Frustrating spins 1/2 on an 8-site fragment of the face-centred cubic lattice

All 8 sites have spin s = 1/2. H = Σ J Sᵢ·Sⱼ over 11 bonds:
J = 1 on 1–3, 1–6, 2–3, 3–5, 3–8, 4–6, 6–7, 6–8
J = x on 1–5, 3–6, 4–8
As x rises from 0, bound the first point x* at which the ground state's total spin changes.

Bounds are rounded outwards (lower ones down, upper ones up), and the intercepts and slopes of the states' lines are rounded up. Percentages come from the printed bounds.

Write H = A + xB. For x ≤ 0, Lieb–Mattis applies to the sublattices {1,2,4,5,7,8} and {3,6}, of spins 6×1/2 = 3 and 2×1/2 = 1, so S = 2. Let E be the lowest energy with S = 2, and F that of the other 4 sectors. Certified diagonalization (<0.1 s) gives, at x = 0:
S | multiplets | energy ≥ | slope ⟨B⟩ ≤
0 | 14 | −2.351 | −0.002
1 | 28 | −2.689 | 0.320
2 | 20 | −2.957 | 0.644
3 | 7 | −0.781 | 0.709
4 | 1 | 1.999 | 0.751

Split B into solvable pieces:
  S₁·S₅ ≥ −(1/2)×(1/2 + 1) = −0.75; likewise S₄·S₈
  S₃·S₆ ≥ −(1/2)×(1/2 + 1) = −0.75
So B ≥ −2×0.75 − 0.75 = −2.25. By Weyl, F ≥ −2.689 − 2.25x while E's state at x = 0 gives E ≤ −2.956 + 0.644x, so x* ≥ 0.267/2.894 ≥ 0.0922.

E and F are concave, so they lie above their chords and below their states' lines ⟨A⟩ + x⟨B⟩. The spin holds while one of E's lines is under F's chords, and has changed once one of F's lines is under E's chords. A coarse scan first finds the spin changed at x = 0.5, so start there.
x = 0.5: E ≥ −2.65 with line −2.937 + 0.576x, and F ≥ −2.687 (S = 1) with line −2.526 − 0.32x.
  −2.937 + 0.576x minus F's chord is −0.248 at 0 and 0.038 at 0.5, so x* ≥ 0.5×0.248/0.286 ≥ 0.433.
  −2.526 − 0.32x minus E's chord is 0.431 at 0 and −0.036 at 0.5, so x* ≤ 0.5×0.431/0.467 ≤ 0.462.
x = 0.45: E ≥ −2.6784 with line −2.9418 + 0.5856x, and F ≥ −2.6718 (S = 1) with line −2.5557 − 0.2578x.
  [0, 0.45] is safe: at worst, at 0.45, −2.678 < −2.672.
  −2.9418 + 0.5856x minus F's chord is −0.00648 at 0.45 and 0.038 at 0.5, so x* ≥ 0.45 + 0.05×0.00648/0.04448 ≥ 0.4572.
  −2.5557 − 0.2578x minus E's chord is 0.00669 at 0.45 and −0.0346 at 0.5, so x* ≤ 0.45 + 0.05×0.00669/0.04129 ≤ 0.4582.

So 0.4572 ≤ x* ≤ 0.4582. The width is 0.22% of the lower end, and Weyl's bound reached 20% of that end. To first order in x, S = 1 would cross at (−2.689 + 2.957)/(0.644 − 0.32) ≈ 0.827. Classical spins start to cant near 0.423. Further diagonalization finds a ground state with S = 1 at x = 0.46 and 0.5; S = 0 at x = 1, 1.5, 2, 3, 5 and 10.